The ground-state spin of Ni₆Mn₄ as a supertetrahedron

Sites 1, 2, 3, 4 are Mn²⁺ (s = 5/2); sites 5…10 are Ni²⁺ (s = 1). H = Σ J Sᵢ·Sⱼ over 24 bonds (model values, cm⁻¹):
J = 8 on 1–5, 1–6, 1–7, 2–5, 2–8, 2–9, 3–6, 3–8, 3–10, 4–7, 4–9, 4–10, 5–6, 5–7, 5–8, 5–9, 6–7, 6–8, 6–10, 7–9, 7–10, 8–9, 8–10, 9–10
Without diagonalizing, which total spin from 0 to 16 has the least energy E(S)? M is the total Sᶻ.

Bounds are rounded outwards (lower ones down, upper ones up). Differences and the percentage come from the printed bounds.

Lieb–Mattis fails on the loop 1–5–6–1, with its 3 antiferromagnetic bonds. A best collinear state turns 5…10 down and frustrates 12 bonds, for an energy −336 + 2×96 = −144 and |M| = 4. A matrix-product state certifies E(4) ≤ −205.04. Any sector with a lower bound above that is out.

Split H − 24M into solvable pieces, whose minima add up to a lower bound. S(A) sums the spins on the sites A. M′ is a piece's own M:
  4 S(1,5,6,7)² − 12M′ is least at spin 1/2: 4×0.75 − 12×(1/2) = −3; likewise S(2,5,8,9)², S(3,6,8,10)² and S(4,7,9,10)²
The pieces' fields total 12 on 1, 2, 3, 4; 2×12 = 24 on 5…10. The field missing on single spins costs at most 4×12×(5/2) = 120. Subtract the squares' s(s+1) terms, 236. The sum is −4×3 − 120 − 236 = −368, so at M = S, E(S) ≥ −368 + 24S. That reaches −205.04 at S ≈ 6.79, and excludes S ≥ 7.

A moment bound minimizes ⟨H⟩ requiring only ⟨O†O⟩ ≥ 0 for spin polynomials O of a given degree (at degree 3, scalars and vectors on connected sites), and that S² acts as S(S+1) in the moments used. Optimality adds two facts about a sector's lowest state: ⟨[H, Sᵢ·Sⱼ×Sₖ]⟩ = 0, and ⟨[O, [H, O]]⟩ ≥ 0 for O = Σ c Sᵢ·Sⱼ. Certified bounds on E(S) (costs are for S = 4), with a dash where one wasn't run:
S | multiplets | degree 1 (5 moments, <0.1 s) ≥ | degree 2 (69, <0.1 s) ≥ | + optimality (69, 0.2 s) ≥ | + degree 3 (515, 1 s) ≥ | trial ≤
0 | 2646 | −231.87 | −189.80 | – | – | –
1 | 7519 | −232.67 | −191.68 | – | – | –
2 | 11,241 | −234.09 | −195.44 | – | – | –
3 | 13,356 | −235.60 | −201.03 | −200.93 | −198.09 | −194.67
4 | 13,764 | −236.01 | −208.40 | −208.19 | −205.61 | −205.04
5 | 12,699 | −236.01 | −206.22 | −205.50 | −200.95 | −197.96
6 | 10,629 | −234.73 | −195.46 | – | – | –
The spins not listed are already excluded.

Degree 1 removes none; degree 2 removes S = 0 to 3 and 6; optimality removes none; degree 3 removes S = 5. E(4) is enclosed to 0.57 cm⁻¹ (0.28% of 205.04). So the ground state has S = 4, as the collinear state suggests. The lowest level of another spin lies between −200.95 + 205.04 = 4.09 and −197.96 + 205.61 = 7.65 cm⁻¹ higher.

Uncertified mean ⟨Sᶻᵢ⟩ at M = S = 4 in the last relaxation (trial state in brackets): 1.89 (1.91) on {1,2,3,4}, −0.59 (−0.60) on {5…10}. Over all sites they add up to M, apart from rounding.